The best order of 5 unequal ions in a linear harmonic trap

5 classical particles move on the x axis: 1 of kind A (charge q = 2, trap energy x²), 2 of kind B (charge q = 4, trap energy 2x²), 1 of kind C (charge q = 6, trap energy 3x²) and 1 of kind D (charge q = 9, trap energy 4.5x²). A pair at distance r adds qq′/r. Find the order in the ground state, and enclose its energy E₀.

Bounds, including the cost of other orders, are rounded outwards (lower ones down, upper ones up), and the closest rival's energy down and its slack up. Percentages come from the printed bounds.

Clusters first. Write each trap energy as kx²/2. The k total 25, so Lagrange's identity bounds the trap energy below by Σ_pairs kk′r²/50, and each pair can be minimized alone.
pair | number | energy | best r | minimum
AB | 2 | (4/25)r² + 8/r | 2.924 | 4.1039
AC | 1 | (6/25)r² + 12/r | 2.924 | 6.1559
AD | 1 | (9/25)r² + 18/r | 2.924 | 9.2339
BB | 1 | (8/25)r² + 16/r | 2.924 | 8.2079
BC | 2 | (12/25)r² + 24/r | 2.924 | 12.3118
BD | 2 | (18/25)r² + 36/r | 2.924 | 18.4677
CD | 1 | (27/25)r² + 54/r | 2.924 | 27.7016
So E₀ ≥ 121.06. The sum of a triple's three such pair energies has the minimum (certified as below) ABB 18.036 (×1), ACB 24.432 (×2), ADB 33.878 (×2), ADC 45.994 (×1), BCB 36.195 (×1), BDB 48.980 (×1), BDC 63.865 (×2). Each pair lies in 3 triples, and dividing the total by 3 gives E₀ ≥ 131.18. The 5 clusters of 4, divided by 3, give 140.04.

In a fixed order each pair energy is convex in x′ − x, so it lies above its tangent at trial positions, a constant force qq′/r². The particles then decouple. With G the net force on one from the others, minimizing kx²/2 − Gx gives E ≥ E_trial − Σ (kx − G)²/(2k) for that whole order. Take ABDCB at −3.59, −2.27, −0.5, 1.41, 3.07. For each later particle, a row gives the distance, the pair energy and the force on that particle.
A₁ | 1.32, 6.0606, 4.591 | 3.09, 5.8252, 1.885 | 5, 2.4, 0.48 | 6.66, 1.2012, 0.18
B₂ | 1.77, 20.339, 11.491 | 3.68, 6.5217, 1.772 | 5.34, 2.9963, 0.561
D₃ | 1.91, 28.2723, 14.802 | 3.57, 10.084, 2.825
C₄ | 1.66, 14.4578, 8.71
particle | G | kx | slack
A₁ | −7.136 | −7.18 | 0.000484
B₂ | −9.233 | −9.08 | 0.00293
D₃ | −4.251 | −4.5 | 0.00344
C₄ | 8.344 | 8.46 | 0.00112
B₅ | 12.276 | 12.28 | 2.00×10⁻⁶
The rows' pair energies sum to 15.487 + 29.857 + 38.3563 + 14.4578, and the trap adds 49.1330. The minimum for ABDCB is therefore in [147.2831, 147.2912].

trial for ABDCB | lower | upper | gap/E₀
equal spacing 1.7 from −3.8, matched to the equilibrium | 141.5 | 148.5 | 4.8%
equilibrium rounded to 0.1 | 147.20 | 147.31 | 0.075%
equilibrium rounded to 0.01 | 147.2831 | 147.2912 | 0.0055%
equilibrium rounded to 0.001 | 147.290135 | 147.290189 | 3.7×10⁻⁵%
Measured from the final upper bound, the cluster bounds leave 18%, 11% and 4.9%.

The closest rival, ACDBB, taken at −3.52, −1.98, −0.03, 1.68, 3.12, has the unbalanced forces 0.025, 0.024, 0.009, −0.037, −0.032, so it can't go below its energy less its slack, 147.510 − 0.001 = 147.509. Certifying all 30 orders (up to reflection) at their equilibria, in interval arithmetic, took 0.04 s. The table has the lowest 14 and the highest two.
rank | order | spacings | E, at least
1 | ABDCB | 1.31, 1.78, 1.90, 1.66 | 147.290181
2 | ACDBB | 1.54, 1.95, 1.71, 1.44 | 147.510
3 | ABCDB | 1.30, 1.52, 1.88, 1.94 | 147.654
4 | BADCB | 1.18, 1.47, 1.90, 1.66 | 148.057
5 | ACBDB | 1.52, 1.47, 1.66, 1.93 | 148.169
6 | ABDBC | 1.31, 1.77, 1.67, 1.56 | 148.32
7 | ADCBB | 1.81, 1.89, 1.45, 1.42 | 148.48
8 | BACDB | 1.15, 1.23, 1.87, 1.93 | 148.51
9 | ABBDC | 1.28, 1.31, 1.66, 2.05 | 148.58
10 | ADBCB | 1.81, 1.67, 1.43, 1.64 | 148.72
11 | BCADB | 1.63, 1.19, 1.39, 1.92 | 148.87
12 | BBDAC | 1.44, 1.70, 1.43, 1.29 | 149.06
13 | BADBC | 1.17, 1.46, 1.67, 1.56 | 149.10
14 | BABDC | 1.13, 1.04, 1.65, 2.05 | 149.52
29 | CBBAD | 1.51, 1.20, 0.98, 1.40 | 153.07
30 | CBABD | 1.50, 0.96, 0.95, 1.67 | 153.31
The first equilibrium's energy is at most 147.290182. So 147.290181 ≤ E₀ ≤ 147.290182, and the ground state is ABDCB. Any inequivalent order costs at least 0.21 more, about 0.14% of E₀.